Is there a gap in a qubit chain with the move 011 ↔ 110?

Each site of an infinite chain has the states |0⟩, |1⟩, and H = Σhᵢ, where hᵢ acts on 3 consecutive sites as P₁ + P₂, with orthogonal projectors on
P₁: |011⟩ + 3|110⟩
P₂: the span of |001⟩, |100⟩, |101⟩
Bound Δ, the infimum of the positive spectrum over all finite defects and domain walls between zero-energy states.

All bounds are rounded outwards (lower ones down, upper ones up). The percentage width comes from the printed bounds, as does the percentage after “at least”, which is rounded down.

The moves conserve the count N(1). Up to period 3, the repeating patterns on which no term acts are 0 and 1.

Upper bounds. H maps a finite defect in such patterns only to other shapes and positions of it, and any positive level among these is at least Δ (z is the Bloch phase per step, tried at ±1). A search of hundreds of defects for low levels gave these examples:
- …000 11 000… only hops, in steps of 1. On it 10H = 30 + 3z + 3z⁻¹. At z = −1 this is 12/5.
- …000 1 000… cannot move. On it H = 2.
- …111 0 111… only hops, in steps of 2. On it 10H = 20 + 3z + 3z⁻¹. At z = −1 this is 7/5.
- …000 111… reaches more than 1000 shapes. Keeping 3, 10, 40, 200, 1000 of them, always adding the narrowest neighbour (widths up to 4, 7, 10, 13, 17), and minimizing ⟨H²⟩/⟨H⟩, which ignores zero modes, gives Δ ≤ 1.0572, 1.05431, 1.05431, 1.05431, 1.05431.

On 4 sites, h₁+h₂ splits the strings on which it acts into connected classes:
0001 (and 5 more with this spectrum): 1
0011 0110 1100: [[11,3,0], [3,10,3], [0,3,19]]/10, eigenvalues 7/10, 13/10, 2
0111 1101: [[1,3], [3,19]]/10, characteristic polynomial 10x² − 20x + 1, eigenvalues (10 − 3√10)/10, (10 + 3√10)/10
1001: 2
1011 1110: [[11,3], [3,9]]/10, characteristic polynomial 10x² − 20x + 9, eigenvalues (10 − √10)/10, (10 + √10)/10

On 5 sites, h₁+h₂+h₃ has these classes:
00001 (and 4 more with this spectrum): 1
00011 00110 01100 11000: [[11,3,0,0], [3,20,3,0], [0,3,20,3], [0,0,3,19]]/10, characteristic polynomial (x − 1)(x − 2)(50x² − 200x + 191), eigenvalues 1, (20 − 3√2)/10, 2, (20 + 3√2)/10
00100 (and 6 more with this spectrum): 2
00111 01101 11001: [[11,3,0], [3,20,3], [0,3,29]]/10, characteristic polynomial (x − 2)(100x² − 400x + 301), eigenvalues (20 − 3√11)/10, 2, (20 + 3√11)/10
01011 01110 11010: [[11,3,0], [3,10,3], [0,3,19]]/10, eigenvalues 7/10, 13/10, 2
01111 11011 11110: [[1,3,0], [3,20,3], [0,3,9]]/10, characteristic polynomial 100x³ − 300x² + 191x − 9, eigenvalues 0.0512, 0.830, 2.12
10011 10110 11100: [[21,3,0], [3,20,3], [0,3,19]]/10, characteristic polynomial (x − 2)(100x² − 400x + 381), eigenvalues (20 − √19)/10, 2, (20 + √19)/10
10111 11101: [[11,3], [3,19]]/10, eigenvalues 1, 2

A short certificate, checked exactly, is M = 0.1{h₁,h₂} + 0.9{h₂,h₃} + {h₁,h₃} + ΣᵢΣ_P aᵢ(P) Pᵢ ≥ 0, where h = ΣP:
projector | a₁, a₂, a₃ | 1 − Σa
P₁ | 0.2, −0.85, 0.83 | 0.82
P₂ | 0.07, 0.1, 0.01 | 0.82
The anticommutators have total weight 1 at each distance up to 2, as in H², and farther terms commute and have products ≥ 0. So the translates of M add up to at most H² − 0.82H, and Δ ≥ 0.82. On each class of connected states on which a term acts, M is
00001: 1/100
00010 (and 2 more with this spectrum): 1/10
00011 00110 01100 11000: [[363,846,81,0], [846,2714,291,9], [81,291,1103,417], [0,9,417,460]]/1000, eigenvalues 0.0900, 0.249, 1.26, 3.04
00100 (and 4 more with this spectrum): 52/25
00111 01101 11001: [[5,48,9], [48,1103,717], [9,717,4070]]/1000, eigenvalues 0.00277, 0.941, 4.23
01001: 191/100
01011 01110 11010: [[363,549,90], [549,947,360], [90,360,460]]/1000, eigenvalues 0.000682, 0.359, 1.41
01111 11011 11110: [[20,120,90], [120,903,789], [90,789,747]]/1000, eigenvalues 0.000188, 0.0381, 1.63
10000: 7/100
10010: 37/100
10011 10110 11100: [[833,1146,81], [1146,2714,288], [81,288,865]]/1000, eigenvalues 0.286, 0.834, 3.29
10111 11101: [[1,9], [9,173]]/200, characteristic polynomial 10000x² − 8700x + 23, eigenvalues 0.00265, 0.867

Lower bounds. Let εₘ be the least nonzero level of m consecutive terms with open ends. Terms more than 2 apart commute, so their products are ≥ 0, and ‖h‖ ≤ 1. Squaring the block and adding its translates, as Knabe did, then gives Δ ≥ (mεₘ − 2²)/(m − 2), which no length below makes positive. More flexibly, a semidefinite program makes Σᵢⱼhᵢhⱼ/(m − |i − j|) − γΣhᵢ/m + Y⊗1 − 1⊗Y ≥ 0 on the block, where Y acts on the excited states of m − 1 terms, within each class of strings that they connect. Over all translates Y cancels and only distant products are missing, so H² ≥ γH and Δ ≥ γ.
m | largest matrix | εₘ ≥ | in the class of | unknowns in Y | γ | seconds
3 | 4 | 0.0511 | 01111 | 19 | 0.981 | 0.08
4 | 6 | 0.0525 | 011111 | 49 | 1.0512 | 0.1
5 | 10 | 0.0525 | 0111111 | 126 | 1.0525 | 0.3
6 | 15 | 0.0526 | 01111111 | 329 | 1.05422 | 0.4
7 | 21 | 0.0526 | 011111111 | – | not run | 0.09
8 | 35 | 0.0526 | 0111111111 | – | not run | 0.1
9 | 56 | 0.0526 | 01111111111 | – | not run | 0.2

What mattered at m = 6. Each version of that inequality is limited by a worst block state (uncertified), whose products at distance 0, 1, … add up to about the best γ, in units of its energy. With Y = 0 it has 51, 46, 2, 1, ≈0, ≈0% of its energy on successive terms, whereas Y forces equal shares.
version | % of its energy in the leading parts of h | products by distance | γ
Y = 0 | P₁: 53, P₂: 47 | 1.000, −1.069, −0.084, ≈0, ≈0, ≈0 | none
no products beyond distance 2 | P₂: 99, P₁: 1 | 1.000, 0.019, −0.037 | 0.981
full | P₂: 97, P₁: 3 | 1.000, 0.055, −0.047, 0.044, 0.002, 0.001 | 1.05422

So 1.05422 ≤ Δ ≤ 1.05431, a width of 0.0085% of the upper bound. The level ε₉ ≤ 0.0527, with 52, 46, 1, 1, ≈0, ≈0, ≈0, ≈0, ≈0% of its energy on successive terms, lies at least 95% below Δ: the ends put it inside the bulk gap.